Charge transfer with three strictly correlated electrons on 9 sites of a diamond lattice

A finite lattice model has three electrons, at most one per site. With coordinates in units of 1/√3, the sites are A (0,0,0), B (2,2,0), C (1,1,1), D (2,0,2), E (0,2,2), F (3,1,3), G (1,3,3), H (2,2,4), J (1,1,5). The Coulomb pair energy 120/r is rounded to w = 120, 73, 63, 52, 48, 42, 40 at squared distances r² = 1, 8/3, 11/3, 16/3, 19/3, 8, 9. For 0 ≤ x ≤ 0.6 the mean occupations are ρ = A x, B 0.6 − x, C 0.4, D 0.3, E 0.5, F 0.7 − x, G x, H 0.2, J 0.3. A plan is a mixture of configurations (lists of occupied sites) with these means, and V(x) is the least mean repulsion of any plan.

The pair energies are
   B   C   D   E   F   G   H   J
A 73 120  73  73  48  48  42  40
B    120  73  73  63  63  52  40
C        120 120  73  73  63  52
D             73 120  63  73  63
E                 63 120  73  63
F                     73 120  73
G                        120  73
H                            120

Lower bounds. For a potential u on the sites, let c be the least of repulsion minus summed u over the 84 configurations. Averaging over a plan gives V(x) ≥ c + Σ u_i ρ_i(x), a line of slope u_A + u_G − u_B − u_F. Each u below is optimal at the stated x, and a configuration that attains c is in brackets.
1. At x = 0, u = (23, 38, 95, 58, 58, 38, 21, 37, 0) has c = 184 − 119 = 65 (AEF) and Σuρ = 141.2 − 32x, so V ≥ 206.2 − 32x.
2. At x = 0.6, u = (39, 39, 107, 54, 111, 19, 76, 23, 0) has c = 219 − 204 = 15 (ADE) and Σuρ = 155.8 + 57x, so V ≥ 170.8 + 57x.
3. Lines 1 and 2 cross at x ≈ 0.40, where u = (15, 25, 75, 46, 46, 21, 21, 25, 0) has c = 167 − 65 = 102 (ABH) and Σuρ = 101.5 − 10x, so V ≥ 203.5 − 10x.
4. Lines 1 and 3 cross at x ≈ 0.12, where u = (12, 27, 69, 43, 43, 23, 21, 22, 0) has c = 167 − 61 = 106 (ABH) and Σuρ = 98.7 − 17x, so V ≥ 204.7 − 17x.
5. Lines 2 and 3 cross at x ≈ 0.49, where u = (23, 25, 91, 54, 54, 21, 21, 25, 0) has c = 225 − 139 = 86 (ACH) and Σuρ = 114.3 − 2x, so V ≥ 200.3 − 2x.
6. Lines 3 and 4 cross at x ≈ 0.17, where u = (12, 25, 69, 43, 43, 21, 21, 22, 0) has c = 167 − 59 = 108 (ABH) and Σuρ = 96.1 − 13x, so V ≥ 204.1 − 13x.

Upper bounds. At both ends, and wherever the highest line changes, a plan attains it:
x = 0: 0.3 BEF + 0.3 CFJ + 0.2 BDH + 0.1 BDE + 0.1 CEF costs 0.3·199 + 0.3·198 + 0.2·198 + 0.1·219 + 0.1·256 = 206.2.
Lines 1 and 4, x = 1.5/15 = 0.1: 0.3 CFJ + 0.2 BDE + 0.1 AEF + 0.1 BDH + 0.1 BEF + 0.1 BEH + 0.1 CFG costs 0.3·198 + 0.2·219 + 0.1·184 + 0.1·198 + 0.1·199 + 0.1·198 + 0.1·219 = 203.
Lines 4 and 6, x = 0.6/4 = 0.15: 0.25 CFJ + 0.2 BDE + 0.15 AEF + 0.15 BEH + 0.15 CFG + 0.05 BDH + 0.05 BDJ costs 0.25·198 + 0.2·219 + 0.15·184 + 0.15·198 + 0.15·219 + 0.05·198 + 0.05·176 = 202.15.
Lines 6 and 3, x = 0.6/3 = 0.2: 0.2 AEF + 0.2 BDE + 0.2 CFJ + 0.1 BDH + 0.1 BEH + 0.1 CFG + 0.1 CGJ costs 0.2·184 + 0.2·219 + 0.2·198 + 0.1·198 + 0.1·198 + 0.1·219 + 0.1·198 = 201.5.
Lines 3 and 5, x = 3.2/8 = 0.4: 0.3 CGJ + 0.2 AEF + 0.2 BDE + 0.1 ADH + 0.1 AEH + 0.1 CFG costs 0.3·198 + 0.2·184 + 0.2·219 + 0.1·188 + 0.1·188 + 0.1·219 = 199.5.
Lines 5 and 2, x = 29.5/59 = 0.5: 0.3 CGJ + 0.2 ADG + 0.2 AEF + 0.1 AEH + 0.1 BDE + 0.1 CEH costs 0.3·198 + 0.2·184 + 0.2·184 + 0.1·188 + 0.1·219 + 0.1·256 = 199.3.
x = 0.6: 0.3 CGJ + 0.2 ADG + 0.1 ADE + 0.1 AEF + 0.1 AEG + 0.1 AEH + 0.1 CEH costs 0.3·198 + 0.2·184 + 0.1·219 + 0.1·184 + 0.1·241 + 0.1·188 + 0.1·256 = 205.
Mixing neighbouring plans attains it in between, so V is exact throughout. Its greatest sag below its end-to-end chord is 5.9, and relative to that the largest gap was 103% with 2 lines, 12% with 3 or 4 and 1.5% with 5.

At a kink two potentials are optimal, so their difference stops a combination of counts n from fluctuating:
x | slope | in every optimal plan
0.1 | −32 → −17 | 15n(GJ) + 4n(AB) − 11n(C) = 4, and also n(ABGJ) = 1
0.15 | −17 → −13 | n(BF) = 1
0.2 | −13 → −10 | 2n(C) + n(ADEH) = 2
0.4 | −10 → −2 | 2n(C) + n(ADE) = 2
0.5 | −2 → 57 | 59n(E) + 57n(G) + 18n(AC) + 16n(B) + 2n(DJ) = 77, and also n(EG) = 1
For any bias b between −2 and 57, V(x) − bx is least at x = 0.5.